The Neumann gap of a polyomino of 26 squares

· · · · A B C D ·
· · · E F G H I ·
· · J K L M N O P
Q R S T U V · W ·
· X Y Z · · · · ·

With ∂ψ/∂n = 0 on the boundary of these 26 unit squares, the continuum −∇² has λ₁ = 0. Bound λ₂. Does the Payne–Weinberger bound for convex regions survive?

Bounds are rounded outwards (lower ones down, upper ones up). Widths come from the printed bounds.

Let m be the mean of ψ on a square. Over adjacent pairs, Σ(m − m′)² ≤ ∫|∇ψ|², and the variance within the squares is at most ∫|∇ψ|²/π². Adding the variances between and within them gives 1/λ₂ ≤ 1/a + 1/π², where a is the gap of the squares' graph Laplacian.

Dropping BG, CH, DI, EK, GM, HN, IO, ST, TU, UV, XY and YZ leaves a tree. Join every pair of squares by its path. By Cauchy–Schwarz, 26/a is at most the largest total length of the paths through one link.

link | smaller side | sizes | each side's summed distances to it | total length
KL | JKQRSTXYZ | 9, 17 | 20, 43 | 9×17 + 17×20 + 9×43 = 880
FL | ABCDEFGHI | 9, 17 | 17, 46 | 9×17 + 17×17 + 9×46 = 856
JK | JQRSXY | 6, 20 | 11, 63 | 6×20 + 20×11 + 6×63 = 718
LM | MNOPVW | 6, 20 | 10, 56 | 6×20 + 20×10 + 6×56 = 656
JS | QRSXY | 5, 21 | 6, 83 | 5×21 + 21×6 + 5×83 = 646
MN | NOPW | 4, 22 | 5, 77 | 4×22 + 22×5 + 4×77 = 506
AF | ABCD | 4, 22 | 6, 70 | 4×22 + 22×6 + 4×70 = 500
RS | QRX | 3, 23 | 2, 105 | 3×23 + 23×2 + 3×105 = 430
AB | BCD | 3, 23 | 3, 92 | 3×23 + 23×3 + 3×92 = 414
NO | OPW | 3, 23 | 2, 99 | 3×23 + 23×2 + 3×99 = 412
FG | GHI | 3, 23 | 3, 74 | 3×23 + 23×3 + 3×74 = 360
BC | CD | 2, 24 | 1, 115 | 2×24 + 24×1 + 2×115 = 302
GH | HI | 2, 24 | 1, 97 | 2×24 + 24×1 + 2×97 = 266
KT | TZ | 2, 24 | 1, 77 | 2×24 + 24×1 + 2×77 = 226
CD | D | 1, 25 | 0, 139 | 25 + 139 = 164
QR | Q | 1, 25 | 0, 129 | 25 + 129 = 154
RX | X | 1, 25 | 0, 129 | 25 + 129 = 154
OP | P | 1, 25 | 0, 123 | 25 + 123 = 148
OW | W | 1, 25 | 0, 123 | 25 + 123 = 148
HI | I | 1, 25 | 0, 121 | 25 + 121 = 146
SY | Y | 1, 25 | 0, 109 | 25 + 109 = 134
TZ | Z | 1, 25 | 0, 101 | 25 + 101 = 126
MV | V | 1, 25 | 0, 85 | 25 + 85 = 110
EF | E | 1, 25 | 0, 79 | 25 + 79 = 104
LU | U | 1, 25 | 0, 71 | 25 + 71 = 96

So a ≥ 13/440 and λ₂ ≥ 0.0294. The full Laplacian has the diagonal (2, 3, 3, 2, 2, 4, 4, 4, 3, 2, 4, 4, 4, 3, 4, 1, 1, 3, 4, 4, 3, 2, 1, 2, 3, 2). With 0.12 taken off it, the pivots are 1.88, 2.35, 2.45, 1.47, 1.88, 2.67, 2.75, 2.76, 1.53, 1.88, 2.67, 2.77, 2.76, 1.68, 1.93, 0.363, 0.880, 1.74, 2.61, 2.64, 1.40, −1.17, 1.30, 1.16, 1.08, 0.013. Only V's is negative, so a > 0.12 and λ₂ ≥ 0.118. From above, try a bilinear ψ with these corner values:

  ·   ·   ·   ·  −5  −7 −11 −14 −15   ·
  ·   ·   ·   3  −1  −6 −10 −14 −16   ·
  ·   ·  12   7   2  −3  −9 −14 −18 −20
 24  23  16  12   6   0  −6 −16 −18 −19
 24  22  19  15  10   1  −1 −19 −18   ·
  ·  21  20  16  15   ·   ·   ·   ·   ·

Summed from A to Z, ∫|∇ψ|² = (120 + 102 + 76 + 16 + 196 + 204 + 178 + 124 + 64 + 244 + 304 + 256 + 270 + 364 + 64 + 16 + 16 + 172 + 150 + 256 + 384 + 166 + 24 + 28 + 102 + 124)/6 = 670, ∫ψ² = (870 + 2652 + 5440 + 7840 + 370 + 246 + 1852 + 5032 + 8680 + 5092 + 1792 + 184 + 864 + 4732 + 9832 + 12664 + 19468 + 14482 + 8724 + 4288 + 840 + 160 + 11352 + 15142 + 11076 + 7114)/36 = 13399/3 and ∫ψ = 3/2. Without its mean, ψ gives λ₂ ≤ 0.151. On triangles of diameter h, Crouzeix–Raviart elements with Liu's correction, and conforming linear ones, give these lower and upper bounds:

h | edges | lower | upper | width/upper | time
1 | 171 | 0.127 | 0.150 | 15% | 10 ms
1/2 | 654 | 0.1335 | 0.1420 | 6.0% | 30 ms
1/4 | 2556 | 0.1359 | 0.1392 | 2.4% | 60 ms
1/8 | 10104 | 0.1368 | 0.1382 | 1.0% | 0.6 s (also bounding λ₃ to λ₆)

The farthest corners are 9 apart across and 2 in height. For a convex region, Payne and Weinberger would give λ₂ ≥ π²/85 = 0.116. Here it happens to hold, since λ₂ ≥ 0.1368.